Power iteration with two-sided bounds for the quantum dimer model on a graph of ten sites and 18 bonds

The bonds ⟨ij⟩ are 1–2, 1–3, 1–4, 2–3, 2–4, 2–5, 3–4, 3–6, 4–7, 5–6, 5–7, 5–8, 6–7, 6–9, 7–10, 8–9, 8–10, 9–10. The states are the coverings of all sites by disjoint bonds. Each way of re-pairing two dimers has amplitude −t, and adds v to the energy of the covering that allows it. Enclose the lowest eigenvalue E₀ for
  (a) t = 3; v = 1
  (b) t = 1; v = 0
  (c) t = 3; v = −1
  (d) t = 2; v = −1

Bounds are rounded outwards (lower ones down, upper ones up). Percentages come from the rounded numbers as printed.

(a) No off-diagonal element is positive, so by Perron–Frobenius some ground state is nonnegative and has every symmetry. Up to the site permutations (2 3 4)(5 6 7)(8 9 10) and (2 3)(5 6)(8 9), the amplitudes (with their weights) are ψ₁ on [1–2 3–4 5–6 7–10 8–9] (6), ψ₂ on [1–2 3–4 5–8 6–7 9–10] (3), ψ₃ on [1–2 3–4 5–8 6–9 7–10] (3), ψ₄ on [1–2 3–6 4–7 5–8 9–10] (3). The weight w counts the configurations that share an amplitude. H is symmetric for the squared norm Σ wψ², and ⟨H⟩ = Σ wψ(Hψ)/Σ wψ². On the amplitudes, H acts as
  (Hψ)₁ = −3ψ₂ − 3ψ₃
  (Hψ)₂ = −6ψ₁ + 4ψ₂ − 3ψ₃ − 3ψ₄
  (Hψ)₃ = −6ψ₁ − 3ψ₂ − ψ₃
  (Hψ)₄ = −3ψ₂ + ψ₄

For any positive ψ, E₀ lies between the least and the greatest ratio Hψ/ψ (Collatz–Wielandt), taken entry by entry. A well-chosen constant minus H amplifies the ground state. Apply 4 − H repeatedly, removing common factors. Each row gives valid bounds, rounded outwards, with the first entry that sets each, and the best are kept:
ψ | Hψ | least ratio | greatest ratio
(1, 1, 1, 1) | (−6, −8, −10, −2) | −10.0000 (ψ₃) | −2.0000 (ψ₄)
(5, 6, 7, 3) | (−39, −36, −55, −15) | −7.8572 (ψ₃) | −5.0000 (ψ₄)
(59, 60, 83, 27) | (−429, −444, −617, −153) | −7.4338 (ψ₃) | −5.6666 (ψ₄)
(665, 684, 949, 261) | (−4899, −4884, −6991, −1791) | −7.3670 (ψ₁) | −6.8620 (ψ₄)
The last ψ has ⟨H⟩ = −50874708/6963084 ≤ −7.3063.

Hence −7.3670 ≤ E₀ ≤ −7.3063, a gap of 0.73% of the trial energy's depth below the best unsymmetrized configuration (at 1). Numerically (uncertified) E₀ ≈ −7.3081, so the lower bound has 97% of the slack.

(b) Now
  (Hψ)₁ = −ψ₁ − ψ₂ − ψ₃
  (Hψ)₂ = −2ψ₁ − ψ₃ − ψ₄
  (Hψ)₃ = −2ψ₁ − ψ₂ − 2ψ₃
  (Hψ)₄ = −ψ₂

Apply 1 − H repeatedly:
ψ | Hψ | least ratio | greatest ratio
(1, 1, 1, 1) | (−3, −4, −5, −1) | −5.0000 (ψ₃) | −1.0000 (ψ₄)
(4, 5, 6, 2) | (−15, −16, −25, −5) | −4.1667 (ψ₃) | −2.5000 (ψ₄)
(19, 21, 31, 7) | (−71, −76, −121, −21) | −3.9033 (ψ₃) | −3.0000 (ψ₄)
(90, 97, 152, 28) | (−339, −360, −581, −97) | −3.8224 (ψ₃) | −3.4642 (ψ₄)
(429, 457, 733, 125) | (−1619, −1716, −2781, −457) | −3.7940 (ψ₃) | −3.6560 (ψ₄)
The last ψ has ⟨H⟩ = −12806736/3389535 ≤ −3.7783.

Hence −3.7940 ≤ E₀ ≤ −3.7783, a gap of 0.42% of the trial energy's depth below the best unsymmetrized configuration (at 0). Numerically E₀ ≈ −3.7785, so the lower bound has 99% of the slack.

(c) Now
  (Hψ)₁ = −6ψ₁ − 3ψ₂ − 3ψ₃
  (Hψ)₂ = −6ψ₁ − 4ψ₂ − 3ψ₃ − 3ψ₄
  (Hψ)₃ = −6ψ₁ − 3ψ₂ − 11ψ₃
  (Hψ)₄ = −3ψ₂ − ψ₄

Apply −1 − H repeatedly:
ψ | Hψ | least ratio | greatest ratio
(1, 1, 1, 1) | (−12, −16, −20, −4) | −20.0000 (ψ₃) | −4.0000 (ψ₄)
(11, 15, 19, 3) | (−168, −192, −320, −48) | −16.8422 (ψ₃) | −12.8000 (ψ₂)
(157, 177, 301, 45) | (−2376, −2688, −4784, −576) | −15.8937 (ψ₃) | −12.8000 (ψ₄)
The last ψ has ⟨H⟩ = −8063232/519759 ≤ −15.5134.

Hence −15.8937 ≤ E₀ ≤ −15.5134, a gap of 3.6% of the trial energy's depth below the best unsymmetrized configuration (at −5). Numerically E₀ ≈ −15.5345, so the lower bound has 94% of the slack.

(d) Now
  (Hψ)₁ = −5ψ₁ − 2ψ₂ − 2ψ₃
  (Hψ)₂ = −4ψ₁ − 4ψ₂ − 2ψ₃ − 2ψ₄
  (Hψ)₃ = −4ψ₁ − 2ψ₂ − 9ψ₃
  (Hψ)₄ = −2ψ₂ − ψ₄

Apply −1 − H repeatedly:
ψ | Hψ | least ratio | greatest ratio
(1, 1, 1, 1) | (−9, −12, −15, −3) | −15.0000 (ψ₃) | −3.0000 (ψ₄)
(8, 11, 14, 2) | (−90, −108, −180, −24) | −12.8572 (ψ₃) | −9.8181 (ψ₂)
(82, 97, 166, 22) | (−936, −1092, −2016, −216) | −12.1446 (ψ₃) | −9.8181 (ψ₄)
The last ψ has ⟨H⟩ = (−460512 − 317772 − 1003968 − 14256)/(40344 + 28227 + 82668 + 1452) ≤ −11.7656.

Hence −12.1446 ≤ E₀ ≤ −11.7656, a gap of 5.6% of the trial energy's depth below the best unsymmetrized configuration (at −5). Numerically E₀ ≈ −11.7940, so the lower bound has 93% of the slack.